Two-electron density-matrix bounds for ScSi at 2.9 Å, (5e, 9o)

The bond is stretched from 2.40 to 2.9 Å. H is the Coulomb Hamiltonian of 5 electrons in the 9 natural orbitals of a ²B₂ CASSCF/cc-pVDZ solution, with 15 inner orbitals (9 a₁, 3 b₁, 3 b₂) kept full. This finite model is defined by its integrals in double precision, and its lower bounds say nothing about the continuum.

Orbitals (C2v labels; main atomic weights; outer means beyond the valence shells):
1 (a₁): σ; Sc 4s 53%, Si 3p 39%
2 (b₁): π; Sc 3d 57%, Si 3p 42%
3 (b₂): Si 3pπ
4 (b₁): π*; Si 3p 54%, Sc 3d 43%
5 (a₁): σ*; Si 3p 50%, Sc 4s 33%, non-valence 16%
6 (b₂): outer π
7 (a₁): outer
8 (a₂): outer Si dδ
9 (a₁): outer Si d

The determinant Φ with occupations |221000000⟩ and unpaired spins up lies at −1048.4951 hartree. E is H's lowest doublet eigenvalue, in millihartree (mEh) from there, and −E will be called the correlation energy. How closely does each positivity condition bound E, and what does it forbid?

Energy bounds are rounded outwards (lower ones down, upper ones up). The gaps and percentages that follow come from the printed numbers, and are rounded down where marked ≥.

⟨H⟩ is linear in the one- and two-electron density matrices (the moments), so its minimum under conditions that every state obeys is a lower bound, here certified in interval arithmetic. The minimizing moments are called the optimum. With annihilators a, occupations n = a†a and their total N, ⟨B†B⟩ ≥ 0 for any linear combination B of monomials aa (D), a†a† (Q) or a†a (G). For aaa (T1) or a†aa (T2), the three-electron terms cancel in ⟨B†B + BB†⟩ ≥ 0. With S_z = S = 1/2, the sum rules are ⟨X(N↑ − 3)⟩ = ⟨X(N↓ − 2)⟩ = ⟨XS₊⟩ = 0 for X = 1 or a†a. They fix 3 ↑↑, 6 ↑↓ and 1 ↓↓ electron pairs, and 15, 42 and 21 hole pairs. The 1,279 distinct moments fill blocks of these sizes.
operators | A₁ | A₂ | B₁ | B₂
D, Q, ΔS_z = 0 | 25 | 16 | 20 | 20
D, Q, ΔS_z = ±1 | 8 | 8 | 10 | 10
G, ΔS_z = 0 | 50 | 32 | 40 | 40
G, ΔS_z = ±1 | 25 | 16 | 20 | 20
T1, ΔS_z = ±1/2 | 80 | 80 | 82 | 82
T1, ΔS_z = ±3/2 | 16 | 24 | 22 | 22
T2, ΔS_z = ±1/2 | 276 | 249 | 264 | 264
T2, ΔS_z = ±3/2 | 80 | 80 | 82 | 82

H couples Φ by V = 140 mEh to a function with occupations |201200000⟩ that lies Δ = 125 above it, so those two alone reach about Δ/2 − √(V² + Δ²/4) = −91. Full CI (470 ²B₂ functions) gives a state Ψ with the leading weights |221000000⟩ 0.451, |201200000⟩ 0.169, |211100000⟩ 0.112, |021020000⟩ 0.071, |111110000⟩ 0.057, |121010000⟩ 0.050 and occupations 1.607, 1.351, 0.987, 0.644, 0.381, 0.013, 0.008, 0.004, 0.004. With such a weight, Φ may lie well above the Hartree–Fock determinant, which would make relative gaps look smaller. Ψ proves E ≤ −155.387 and is numerically exact, so a lower bound's gap to that is its own slack. Among cheaper upper bounds, CISD (74 functions) gives −127, CISDT (244 functions) gives −140.2 and CISDTQ (419 functions) gives −154.74, with excitations counted by orbital occupations.

In the ladder, Pauli caps each spin orbital at one electron. An eigenvalue is the least value of a condition's mean square over B with coefficients of norm 1, and the last column has those below −10⁻⁵ of the next two conditions, at each optimum.
conditions | E ≥ | gap | gap over −E | seconds | eigenvalues
D | −810 | 654.613 | 421% | 0.9 | Q −1.5, G −3.8
D+Pauli | −753 | 597.613 | 385% | 0.8 | Q −1.0, G −2.6
DQ | −497 | 341.613 | 220% | 0.8 | G −1.2, T1 −0.49
DG | −162.77 | 7.383 | 4.8% | 1.1 | Q −0.038, T1 −0.041
DQG | −162.51 | 7.123 | 4.6% | 1.1 | T1 −0.029, T2 −0.050
DQG+T1 | −160.98 | 5.593 | 3.6% | 2.2 | T2 −0.013
DQG+T2 | −155.995 | 0.608 | 0.39% | 15 | T1 −0.00012
DQG+T1+T2 | −155.994 | 0.607 | 0.39% | 16 | –

The D+Pauli optimum violates Q, for example on orbitals 2 [π] and 4 [π*]. Take B₁ = a†₂↑a†₄↓ and B₂ = a†₂↑a†₂↓.
rounded mean of | Ψ | D+Pauli
B₁†B₁ = (1−n₂↑)(1−n₄↓) = 1 − n₂↑ − n₄↓ + n₂↑n₄↓ | 0.037 | −0.008
B₂†B₂ = (1−n₂↑)(1−n₂↓) = 1 − n₂↑ − n₂↓ + n₂↑n₂↓ | 0.227 | −0.132
B₁†B₂ = −(1 − n₂↑)a†₂↓a₄↓ | −0.079 | −0.492
The last column's −0.132 for B₂ is already impossible, and the cross term makes it worse. For B = B₁ + B₂, ⟨B†B⟩ = −0.008 − 0.132 − 2×0.492 = −1.124, against 0.106 in Ψ. In all, Q closes 43% of the D+Pauli gap. Imposing this 2×2 block alone gives E ≥ −712, or 16% of the gain from Q. All of Q on these 2 orbitals gives E ≥ −655, or 38% of that gain.

The DQ optimum violates G, for example on orbitals 2 [π], 3 [Si 3pπ] and 4 [π*]. Take B₁ = a†₄↑a₃↓ and B₂ = a†₂↑a₃↓.
rounded mean of | Ψ | DQ
B₁†B₁ = n₃↓(1−n₄↑) = n₃↓ − n₃↓n₄↑ | 0.034 | 0.030
B₂†B₂ = (1−n₂↑)n₃↓ = n₃↓ − n₂↑n₃↓ | 0.014 | −0.056
B₁†B₂ = −n₃↓a†₂↑a₄↑ | −0.001 | −0.311
The last column's −0.056 for B₂ is already impossible, and the cross term makes it worse. For B = B₁ + B₂, ⟨B†B⟩ = 0.030 − 0.056 − 2×0.311 = −0.648, against 0.046 in Ψ. In all, G closes 98% of the DQ gap. Imposing this 2×2 block alone gives E ≥ −495, or 0.6% of the gain from G. All of G on these 3 orbitals gives E ≥ −487, or 3.0% of that gain.

The DG optimum violates Q, for example on orbitals 1 [σ], 2 [π], 4 [π*] and 5 [σ*]. Take B₁ = a†₅↑a†₅↓, B₂ = a†₄↑a†₄↓, B₃ = a†₂↑a†₂↓ and B₄ = a†₁↑a†₁↓.
rounded mean of | Ψ | DG
B₁†B₁ = (1−n₅↑)(1−n₅↓) = 1 − n₅↑ − n₅↓ + n₅↑n₅↓ | 0.743 | 0.767
B₂†B₂ = (1−n₄↑)(1−n₄↓) = 1 − n₄↑ − n₄↓ + n₄↑n₄↓ | 0.581 | 0.631
B₃†B₃ = (1−n₂↑)(1−n₂↓) = 1 − n₂↑ − n₂↓ + n₂↑n₂↓ | 0.227 | 0.230
B₄†B₄ = (1−n₁↑)(1−n₁↓) = 1 − n₁↑ − n₁↓ + n₁↑n₁↓ | 0.128 | 0.140
B₁†B₂ = a₅↓a₅↑a†₄↑a†₄↓ = a†₄↑a†₄↓a₅↓a₅↑ | 0.006 | 0.033
B₁†B₃ = a₅↓a₅↑a†₂↑a†₂↓ = a†₂↑a†₂↓a₅↓a₅↑ | −0.008 | −0.026
B₁†B₄ = a₅↓a₅↑a†₁↑a†₁↓ = a†₁↑a†₁↓a₅↓a₅↑ | −0.301 | −0.326
B₂†B₃ = a₄↓a₄↑a†₂↑a†₂↓ = a†₂↑a†₂↓a₄↓a₄↑ | −0.361 | −0.368
B₂†B₄ = a₄↓a₄↑a†₁↑a†₁↓ = a†₁↑a†₁↓a₄↓a₄↑ | −0.005 | −0.022
B₃†B₄ = a₂↓a₂↑a†₁↑a†₁↓ = a†₁↑a†₁↓a₂↓a₂↑ | 0.005 | −0.031
For B = B₁ + B₂ + 2B₃ + 2B₄, the last column gives ⟨B†B⟩ = 0.767 + 0.631 + 4×0.230 + 4×0.140 + 2×0.033 − 4×0.026 − 4×0.326 − 4×0.368 − 4×0.022 − 8×0.031 = −0.272, against 0.096 in Ψ. In all, Q closes 3.5% of the DG gap. Imposing this 4×4 block alone gives E ≥ −162.59, or 69% of the gain from Q. All of Q on these 4 orbitals gives E ≥ −162.58, or 73% of that gain.

The DQG optimum violates T1, for example on orbitals 1 [σ], 3 [Si 3pπ] and 5 [σ*]. Take B₁ = a₃↑a₁↓a₁↑ and B₂ = a₅↑a₃↓a₁↑ (braces are anticommutators).
rounded mean of | Ψ | DQG
{B₁†, B₁} = n₁↑n₁↓n₃↑ + (1−n₁↑)(1−n₁↓)(1−n₃↑) = 1 − n₁↑ − n₁↓ − n₃↑ + n₁↑n₁↓ + n₁↑n₃↑ + n₁↓n₃↑ | 0.673 | 0.717
{B₂†, B₂} = n₁↑n₃↓n₅↑ + (1−n₁↑)(1−n₃↓)(1−n₅↑) | 0.072 | 0.037
{B₁†, B₂} = [n₁↑ + (1−n₁↑)]a†₁↓a†₃↑a₅↑a₃↓ = a†₁↓a†₃↑a₅↑a₃↓ | 0.186 | 0.181
In the last column the cross term's size exceeds the Cauchy–Schwarz limit √(0.717×0.037) = 0.163. For B = B₁ − 4B₂, ⟨B†B + BB†⟩ = 0.717 + 16×0.037 − 8×0.181 = −0.139, against 0.337 in Ψ. In all, T1 closes 21% of the DQG gap. Imposing this 2×2 block alone gives E ≥ −162.49, or 1.3% of the gain from T1. All of T1 on these 3 orbitals gives E ≥ −162.44, or 4.6% of that gain.

The DQG optimum violates T2, for example on orbitals 2 [π], 3 [Si 3pπ] and 4 [π*]. For B = a†₃↓a₄↑a₂↑, {B†, B} = n₂↑(1−n₃↓)n₄↑ + (1−n₂↑)n₃↓(1−n₄↑) = n₃↓ − n₂↑n₃↓ + n₂↑n₄↑ − n₃↓n₄↑ has the mean 0.019 in Ψ, but −0.012 in that optimum. In all, T2 closes 91% of the DQG gap. Imposing this inequality alone gives E ≥ −162.47, or 0.6% of the gain from T2. All of T2 on these 3 orbitals gives E ≥ −162.46, or 0.8% of that gain.

The DQG+T1 optimum violates T2, for example on orbitals 1 [σ], 3 [Si 3pπ], 5 [σ*] and 6 [outer π]. Take B₁ = a†₁↓a₆↑a₃↓ and B₂ = a†₅↓a₃↓a₃↑.
rounded mean of | Ψ | DQG+T1
{B₁†, B₁} = (1−n₁↓)n₃↓n₆↑ + n₁↓(1−n₃↓)(1−n₆↑) = n₁↓ − n₁↓n₃↓ − n₁↓n₆↑ + n₃↓n₆↑ | 0.7013 | 0.7165
{B₂†, B₂} = n₃↑n₃↓(1−n₅↓) + (1−n₃↑)(1−n₃↓)n₅↓ | 0.0035 | 0.0001
{B₁†, B₂} = [n₃↓ + (1−n₃↓)]a†₅↓a†₆↑a₃↑a₁↓ = a†₅↓a†₆↑a₃↑a₁↓ | −0.0323 | −0.0401
In the last column the cross term's size exceeds the Cauchy–Schwarz limit √(0.7165×0.0001) = 0.0085. For B = B₁ + 12B₂, ⟨B†B + BB†⟩ = 0.7165 + 144×0.0001 − 24×0.0401 = −0.2315, against 0.4301 in Ψ. In all, T2 closes 89% of the DQG+T1 gap. Imposing this 2×2 block alone gains next to nothing. All of T2 on these 4 orbitals gives E ≥ −160.94, or 0.8% of the gain from T2.

The optima's moments, here and above, are uncertified. In this selection, n with no arrow counts both spins, and S is an orbital's spin.
rounded mean of | Ψ | DQG+T1+T2 | DQG+T1 | DQG | DQ
n₁ | 1.607 | 1.608 | 1.619 | 1.626 | 1.173
n₂ | 1.351 | 1.357 | 1.357 | 1.367 | 0.970
n₃ | 0.987 | 0.986 | 0.991 | 0.986 | 0.989
n₄ | 0.644 | 0.637 | 0.607 | 0.601 | 0.641
n₅ | 0.381 | 0.381 | 0.383 | 0.379 | 0.909
n₆ | 0.013 | 0.014 | 0.020 | 0.019 | 0.214
n₇ | 0.008 | 0.008 | 0.012 | 0.012 | 0.081
n₈ | 0.004 | 0.005 | 0.006 | 0.005 | 0.005
n₉ | 0.004 | 0.004 | 0.006 | 0.005 | 0.018
a†₄↑a†₄↓a₂↓a₂↑ | −0.361 | −0.359 | −0.359 | −0.368 | −0.214
a†₅↑a†₅↓a₁↓a₁↑ | −0.301 | −0.300 | −0.305 | −0.328 | −0.517
a†₆↑a†₆↓a₁↓a₁↑ | −0.032 | −0.033 | −0.052 | −0.048 | −0.122
S₂·S₃ | −0.069 | −0.069 | −0.065 | −0.070 | −0.231
S₃·S₄ | −0.065 | −0.065 | −0.060 | −0.069 | −0.153

So −155.994 ≤ E ≤ −155.387. CISD provably holds at least 127/162.51 ≥ 78.1% of the correlation energy by DQG, and 127/155.994 ≥ 81.4% by DQG+T1+T2.